One biased qubit and one mode with transverse coupling

With Pauli matrices X, Y, Z and an untruncated oscillator a, in units of a's quantum,
H = 0.1X + 0.5Z + a†a + 0.6X(a + a†).
Bound the ground energy E from below, by sums of squares and by constraints on the ground state's moments.

Bounds are rounded outwards (lower ones down, upper ones up). Gaps and percentages come from the printed numbers, unless stated otherwise.

H is real. A Ritz state with up to 8 quanta gives E ≤ −0.71508773, which is S ≈ 0.205 below the uncoupled level at −0.510. Dropping the square A†A with A = 0.6X + a leaves −0.36 + 0.1X + 0.5Z, so E ≥ −0.8700, a gap of 0.76 S.

Any other squares A†A may be dropped too, if what remains acts on the qubit alone. Letting A combine a, a† and qubit operators of the same symmetry gives −0.7329, closing 89% of that gap. Further terms in A, the best pair first, with the runners-up in brackets:
Za and Za†: −0.7181, 98% closed (in their place, the pair with Xa would reach about −0.7312 and that with iYa −0.7329).
Xa and Xa†: −0.7166, 99% closed (in their place, the pair with iYa would reach about −0.7166).

Pruned and rounded, such a certificate is H = R + Σ Qᵢⱼvᵢ†vⱼ, with Q positive semidefinite and given by its lower triangle:
v = (X, iY, Z, a, a†, Za, Za†),
Q = [0.321; −0.269, 0.344; −0.045, 0.05, 0.02; 0.238, −0.055, 0.02, 0.488; 0.064, −0.069, −0.02, −0.004, 0.024; −0.068, 0.239, −0.016, 0.019, 0, 0.472; −0.054, 0.059, 0.016, 0, −0.019, 0.004, 0.016].
Expanding reproduces H's terms with oscillators, here up to adjoints:
Xa: 0.238 + 0.064 + 0.239 + 0.059 = 0.6
a†a: 0.488 + 0.024 + 0.472 + 0.016 = 1
a: −0.016 + 0.016 = 0
iYa: 0.068 − 0.054 + 0.055 − 0.069 = 0
Za: 0.02 − 0.02 = 0
a²: −0.004 + 0.004 = 0
Za†a: 2·0.019 − 2·0.019 = 0
What remains is R = −0.725, so E ≥ −0.725. This short version closes 94% of the first gap.

Allowing every A that is linear in the oscillator is the same as minimizing ⟨H⟩ over moments of degree 2 with all ⟨A†A⟩ ≥ 0, and gives −0.7166. An eigenstate also has ⟨[H, O]⟩ = 0, which that optimum violates. Of the most violated cases, these four gain most, with shares from unrounded bounds:
[H, Xa] = −0.6 − Xa + iYa has the mean 0.0093. Imposed alone, it closes 3.9% of what is left.
[H, iYa] = −0.6Z + Xa − iYa − 0.2Za − 1.2(Za² + Za†a) has the mean 0.011. Imposed alone, it closes 1.3% of what is left.
[H, Za] = −0.6iY − 0.2iYa − Za − 1.2i(Ya² + Ya†a) has the mean 0.0054. Imposed alone, it closes under 1% of what is left.
[H, Xa²] = −1.2a − 2Xa² + iYa² has the mean −0.0061. Imposed alone, it closes under 1% of what is left.
A ground state has ⟨O†[H, O]⟩ ≥ 0 as well, since O cannot lower its energy. One case limits the fourth moment:
O = a²: ⟨1.2Xa†²a + 2a†²a²⟩ ≤ 0.

In the table O runs over the products whose commutator fits the degree, and ⟨Oᵢ†[H, Oⱼ]⟩ is a positive matrix.
constraints | moments | lower bound | gap/S | time
degree 2: squares | 13 | −0.7166 | 0.0074 | 10 ms
and [H, O] | 13 | −0.7161 | 0.0049 | 10 ms
and O†[H, O] | 13 | −0.7161 | 0.0049 | 20 ms
degree 4: squares alone | 32 | −0.7166 | 0.0074 | 30 ms
and O†[H, O] for O = a² | 32 | −0.715099 | 5.5e-5 | 20 ms
and [H, O] | 32 | −0.7150957 | 3.9e-5 | 20 ms
and O†[H, O] | 32 | −0.71508775 | 9.8e-8 | 30 ms
Squares of degree 4 alone gain nothing, as their quartic terms cannot cancel. The solver's residuals are bounded with the ground state's ‖aᵏψ‖ ≤ 0.6ᵏ, which follows from taking those powers for O. Maximizing ⟨H⟩ under the last row's constraints gives E ≤ −0.7150877 with no trial state.

With ⟨H⟩ held below the Ritz bound, the sixth row encloses these moments of the equal mixture of ground states:
moment | first row's optimum (uncertified) | proved
⟨X⟩ | −0.333 | [−0.3379, −0.3378]
⟨Z⟩ | −0.765 | [−0.7674, −0.7673]
⟨Xa⟩ | −0.386 | [−0.3784, −0.3783]
⟨a²⟩ | 0.231 | [0.2270, 0.2271]
⟨a†a⟩ | 0.162 | [0.1563, 0.1564]